Cutting a C₁₄H₁₄ hydrocarbon with one hexagon into fragments: lower bounds in the Hubbard model

The molecule is C₁₄H₁₄, with the SMILES C=CC=CC=Cc1ccc(C=C)cc1. Its 14 carbons, numbered in that order, have one π orbital each, and the 14 bonds are 1–2–…–12, 13–14, 7–14 and 10–13. The Hamiltonian is H = −Σ tᵢⱼhᵢⱼ + U Σ nᵢ↑nᵢ↓, where hᵢⱼ = Σσ (c†ᵢσ cⱼσ + h.c.) hops along a bond. The hopping tᵢⱼ is 1.1 on 1–2, 3–4, 5–6 and 11–12, 0.9 on 2–3, 4–5, 6–7 and 10–11, and 1 on the other bonds, with U = 6.

We bound E₀, the lowest energy of this finite lattice model with 14 π electrons, using interacting pieces of at most six atoms.

Bounds are rounded outwards (lower ones down, upper ones up, after a tiny safety margin that can shift even round values). Gaps and percentages come from the printed numbers.

From above, the best determinant found, which breaks spin symmetry with |n↑ − n↓| up to 0.93, gives −4.557 and a matrix-product state of bond dimension 200 gives E₀ ≤ −6.189, with a hopping energy of −11.4. For a lower bound, put xᵢ = nᵢ − 1 and qᵢ = xᵢ²/2. Since Σxᵢ = 0, the on-site terms equal 6Σqᵢ. If H is cut into pieces, E₀ is at least the sum of their lowest eigenvalues, each taken over all electron numbers N and spins S (Anderson's bound).

Start with the bonds. Each term is shared equally among those of the 14 pieces that contain it. Like pieces share a row.

piece | how many | N, S | energy ≥
−1.1h₁₂ + 6q₁ + 3q₂ | 2 | 2, 0 | −0.8969
−0.9h₂₃ + 3(q₂ + q₃) | 2 | 2, 0 | −0.8431
−1.1h₃₄ + 3(q₃ + q₄) | 2 | 2, 0 | −1.1628
−0.9h₆₇ + 3q₆ + 2q₇ | 2 | 2, 0 | −0.9415
−h₇₈ + 2q₇ + 3q₈ | 4 | 2, 0 | −1.1085
−h₈₉ + 3(q₈ + q₉) | 2 | 2, 0 | −1.0001

So E₀ ≥ −2×0.8969 − 2×0.8431 − 2×1.1628 − 2×0.9415 − 4×1.1085 − 2×1.0001 = −14.1228. The pieces' ground states disagree: ⟨q₁₁⟩ is 0.071 in {11, 12} but 0.107 in {10, 11} (the symmetry-averaged trial state has 0.060). Moving a little of a term to the piece where it contributes the higher energy raises the sum.

The next table tunes the shares, then adds a free-electron piece that spans the whole graph (its minimum is −Σ|one-electron levels|), and then lets overlapping pieces trade terms Sᵢ·Sⱼ, xᵢxⱼ and longer hops that cancel in the sum. A piece that lies inside a larger one is dropped. A linking piece is a bond that those rings miss, with its neighbours if that makes at most six.

pieces | how many | atoms in each | equal | tuned | free piece | trades | gap/hopping energy | seconds
bonds | 14 | 2 | −14.123 | −14.001 | −12.515 | −12.515 | 55% | 2.3
stars (an atom and its neighbours) | 12 | 3–4 | −8.712 | −7.243 | −7.243 | −7.189 | 8.8% | 4.2
connected triples | 16 | 3 | −9.338 | −7.739 | −7.739 | −7.680 | 13% | 3.9
hexagons with linking pieces | 7 | 4–6 | −7.965 | −6.696 | −6.696 | −6.608 | 3.7% | 11
connected sets of four | 20 | 4 | −8.886 | −6.961 | −6.960 | −6.830 | 5.6% | 10
bonds with all their neighbours | 12 | 4–5 | −8.490 | −6.818 | −6.818 | −6.715 | 4.6% | 11

For the hexagons with linking pieces, the three steps remove 71%, 0% and 5% of the equal shares' gap.

Here is a whole certificate on the hexagons with linking pieces, with the shares from the column “tuned” rounded. One piece is left with no terms. A piece's slack is its mean in the trial state less its bound.

piece | copies | N, S | energy ≥ | slack
−1.1h₁₂ − 0.9h₂₃ − 0.4h₃₄ + 6(q₁ + q₂) + 4.6q₃ − 0.3q₄ | 1 | 4, 0 | −1.211 | 0.032
−0.7h₃₄ − 0.8h₄₅ − 0.4h₅₆ + 1.4q₃ + 6.2q₄ + 4.4q₅ − 0.3q₆ | 1 | 4, 0 | −0.952 | 0.090
−0.1(h₄₅ + h₆₇) − 0.2h₅₆ + 0.1q₄ + 0.9q₅ + 0.8q₆ | 1 | 4, 0 | −0.251 | 0.051
−0.5h₅₆ − 0.8h₆₇ − 0.4(h₇₈ + h₇,₁₄) + 0.7q₅ + 5.5q₆ + 5q₇ + 0.4(q₈ + q₁₄) | 1 | 5, 1/2 | −0.885 | 0.145
−0.6(h₇₈ + h₇,₁₄) − (h₈₉ + h₁₃,₁₄) − 0.7(h₉,₁₀ + h₁₀,₁₃) + q₇ + 5.6(q₈ + q₁₄) + 5.8(q₉ + q₁₃) + 2.2q₁₀ | 1 | 6, 0 | −2.181 | 0.133
−0.3(h₉,₁₀ + h₁₀,₁₃) − 0.9h₁₀,₁₁ − 1.1h₁₁,₁₂ + 0.2(q₉ + q₁₃) + 3.8q₁₀ + 6(q₁₁ + q₁₂) | 1 | 5, 1/2 | −1.243 | 0.082

So E₀ ≥ −1.211 − 0.952 − 0.251 − 0.885 − 2.181 − 1.243 = −6.723. The slacks add up to 0.533, which is this certificate's gap up to rounding, and 27% of that lies in the piece on {5, 6, 7, 8, 14}. The best entry in the table of all the cuts gives −6.608 ≤ E₀ ≤ −6.189.